Weighted clusters for the spin-1/2 Heisenberg model on a modulated simple cubic lattice, J = (0.3, 1, 0.2)

Spins 1/2 sit on an infinite simple cubic lattice with a periodic pattern of couplings. Its 3D cell has four sites (A1 to A4), and A2(1,0,0) is A2 shifted by (1,0,0) cells. Each cell's twelve bonds form three symmetry classes:
class 1, J₁ = 0.3: A1–A2, A1–A2(1,0,0), A3–A4, A3–A4(0,1,0) (making chains)
class 2, J₂ = 1: A1–A2(0,−1,0), A1–A2(1,−1,0), A3–A4(−1,0,0), A3–A4(−1,1,0) (making chains)
class 3, J₃ = 0.2: A1–A3(1,0,1), A1–A4, A2–A3, A2–A4(0,1,1) (making chains)
H = Σ J Sᵢ·Sⱼ counts each bond once, with ħ = 1. Bound the ground-state energy per site, e.

Bounds are rounded outwards (lower ones down, upper ones up). Unless stated otherwise, gaps and percentages come from the printed numbers.

Let c₁, c₂, c₃ be the means of ⟨S·S⟩ over each class. Then e = 0.3 c₁ + c₂ + 0.2 c₃. Adding angular momenta shows c₁ + 2c₂ ≥ −5/4 on a three-arm star (A1, A2, A2(0,−1,0), A2(1,−1,0)) and 2c₂ + c₃ ≥ −5/4 on a three-arm star (A1, A4, A2(0,−1,0), A2(1,−1,0)). Multiplying by 0.3 and 0.2 and summing gives e ≥ −0.6250.

Any state bounds e from above. These repeat a unit along the given cell vectors, perhaps with commuting or disjoint gates on top, so that interval arithmetic can evaluate them on the infinite lattice.
optimized unit | repeated by | e ≤
eight unentangled spins | (1,1,2) (1,0,0) (0,1,0) | −0.375 + 10⁻⁶
eight spins with 24 commuting gates exp(−iθSᶻSᶻ), one a bond, in local axes | (1,1,2) (1,0,0) (0,1,0) | −0.4892
one 16-site cluster | (1,1,0) (1,−1,0) (0,1,2) | −0.4639
one 16-site cluster joined by four 4-site gates | (1,1,2) (1,0,0) (0,2,0) | −0.4932

For Anderson's cluster bound, spread one cell's total couplings, 1.2 for c₁, 4 for c₂ and 0.8 for c₃, over the matching terms in a cluster, to make an operator W. Averaged over its symmetry copies, ⟨W⟩ = 4e in the ground state, so e ≥ λ/4 for its lowest eigenvalue λ. The weights can be tuned, and other terms added with weights that cancel over equivalent places, since neither changes that average. These are six of 49 clusters tried with tuned weights, each the best trade-off of bound and simplicity in its size range, except V, picked as a weaker contrast:
I, A1 with four of its six neighbours and one further site: A1, A2(0,−1,0), A2(1,−1,0), A1(0,−1,0), A4, A3(1,0,1)
II, A1 with its six neighbours and one further site: A1, A2(0,−1,0), A2(1,−1,0), A1(0,−1,0), A2, A2(1,0,0), A4, A3(1,0,1)
III, A1 with its six neighbours and three further sites: A1, A2(0,−1,0), A2(1,−1,0), A1(0,−1,0), A2, A2(1,0,0), A4, A3(1,0,1), A1(1,0,0), A1(−1,0,0)
IV, A1 with its six neighbours and five further sites: A1, A2(0,−1,0), A2(1,−1,0), A1(0,−1,0), A2, A2(1,0,0), A4, A3(1,0,1), A1(1,0,0), A1(−1,0,0), A3(1,0,0), A4(0,1,1)
V, a square with eight of its 16 neighbours: A1, A4, A3(1,−1,0), A2(1,−1,0), A1(0,−1,0), A2(1,0,0), A3(0,−1,0), A4(1,0,0), A1(1,0,0), A2(0,−1,0), A3(1,0,0), A4(0,−1,0)
VI, A1 with its six neighbours and seven further sites: A1, A2(0,−1,0), A2(1,−1,0), A2, A2(1,0,0), A4, A3(1,0,1), A1(1,0,0), A1(−1,0,0), A3(0,−1,0), A4(1,0,1), A3(1,0,0), A4(0,1,1), A1(0,1,0)

The table has certified lower bounds on e, with the number of free weights in brackets. The gap is from a row's best bound to the best trial state's energy, relative to that energy's magnitude, 0.4932.
cluster | sites | bonds by class | equal weights | tuned weights | added pair terms | added four-site terms | gap | seconds
I | 6 | 2+2+2 | −0.6608 | none free | none free | none free | 34% | <0.1
II | 8 | 4+2+2 | −0.6031 | −0.5727 (1) | −0.5632 (4) | none free | 14% | 0.2
III | 10 | 6+4+2 | −0.6014 | −0.5551 (3) | −0.5512 (9) | −0.5509 (27) | 12% | 0.6
IV | 12 | 6+6+4 | −0.6690 | −0.5534 (5) | −0.5481 (15) | not run | 11% | 1
V | 12 | 8+6+6 | −0.6111 | −0.5695 (3) | −0.5685 (5) | −0.5685 (6) | 15% | 0.7
VI | 14 | 6+8+6 | −0.6346 | −0.5523 (7) | −0.5446 (24) | not run | 10% | 6
On VI, tuned weights close 58% of the gap from −0.6346 and added pair terms 5.4%. The 10 sites of III beat the 12 of V by 0.0176.

Number the sites of IV from 1 to 12. Each row's terms share its weight evenly.
for | terms | equal weight | mean in a ground state of that W | tuned weight
c₁ | 1–5, 1–6 | 0.4 | −0.333 | 1.23
c₁ | 2–4, 3–4 | 0.4 | −0.285 | 0.09
c₁ | 5–10, 6–9 | 0.4 | −0.410 | −0.12
c₂ | 1–2, 1–3 | 4/3 | −0.359 | 3.28
c₂ | 2–10, 3–9 | 4/3 | −0.539 | 0.66
c₂ | 7–11, 8–12 | 4/3 | −0.717 | 0.06
c₃ | 1–7, 1–8 | 0.4 | −0.118 | 0.87
c₃ | 5–12, 6–11 | 0.4 | −0.160 | −0.07
Equal weights let c₂ be −0.717 on 7–11 but −0.359 on the equivalent 1–2. Tuning gives these two terms the weights 0.030 and 1.6, and both means become −0.436 in a mixture of the tuned W's lowest states. For total Sᶻ = 0, 1, 2, 3, 4, W's lowest levels are −2.2135, −2.2130, −2.2120, −2.1824, −2.0766, and no other sector goes below the least of them. With these rounded weights, interval Cholesky factorization proves W ≥ −2.2136, so e ≥ −0.5534.

That optimum still tells apart operators that the lattice makes equivalent. Added terms equalize the sets (a) and (b) in turn, each the best of up to four tried, using four of the ten further free weights.
set | added terms | mean just before its turn | weight
(a) | S·S on 1–11, 1–12 | 0.164 | −0.46
(a) | S·S on 2–7, 3–8 | 0.199 | 0.22
(a) | S·S on 5–8, 6–7 | 0.225 | 0.24
(b) | S·S on 2–12, 3–11 | −0.226 | 0.13
(b) | S·S on 5–11, 6–12 | −0.392 | −0.07
(b) | S·S on 7–9, 8–10 | −0.304 | −0.06
The eight earlier weights are now 1.16, 0.17, −0.13, 3.29, 0.72, −0.01, 0.88, −0.08. With this rounding, W ≥ −2.1928, so e ≥ −0.5482, a gain of 0.0052. With unrounded weights, the two steps bring 64% and 36% of the gain. The table's −0.5481 comes from a separate certificate, with all 15 free weights tuned to seven decimals.

The best lower bound is the table's entry for VI with added pair terms, whose certificate isn't printed. So −0.5446 ≤ e ≤ −0.4932, which is 0.1182 to 0.1696 below the unentangled state's −0.375. Quantum Monte Carlo on 1024 sites at temperature 1/40 gives an uncertified −0.5044 ± 0.0001, 78% of the way from the lower bound to the upper.
uncertified mean | optimum of cluster VI | best trial state | difference × coefficient in e
c₁ | −0.2543 | −0.1713 | 0.0249
c₂ | −0.4315 | −0.4071 | 0.0244
c₃ | −0.1837 | −0.1741 | 0.0019
The last column adds up to 0.0512, which differs from cluster VI's gap of 0.0514 owing to rounding.

Retuning cluster IV, without added terms, at other values of J₁ gives these bounds, beside its uncertified means:
J₁ | e ≥ | c₁ | c₂ | c₃
−0.3 | −0.5286 | 0.17 | −0.45 | −0.16
−0.1 | −0.5041 | 0.07 | −0.46 | −0.19
0.1 | −0.5119 | −0.15 | −0.45 | −0.21
0.5 | −0.6090 | −0.30 | −0.42 | −0.21
0.7 | −0.6731 | −0.34 | −0.40 | −0.20
1.1 | −0.8173 | −0.38 | −0.36 | −0.19
Used as a trial state at another J₁, the original ground state has energy e + (c₁)(J₁ − 0.3), which can't be below that row's bound. Since e ≤ −0.4932, J₁ = 1.1 gives c₁ ≥ (−0.8173 + 0.4932)/0.8 ≥ −0.406 and J₁ = −0.1 gives c₁ ≤ (−0.5041 + 0.4932)/(−0.4) ≤ 0.028.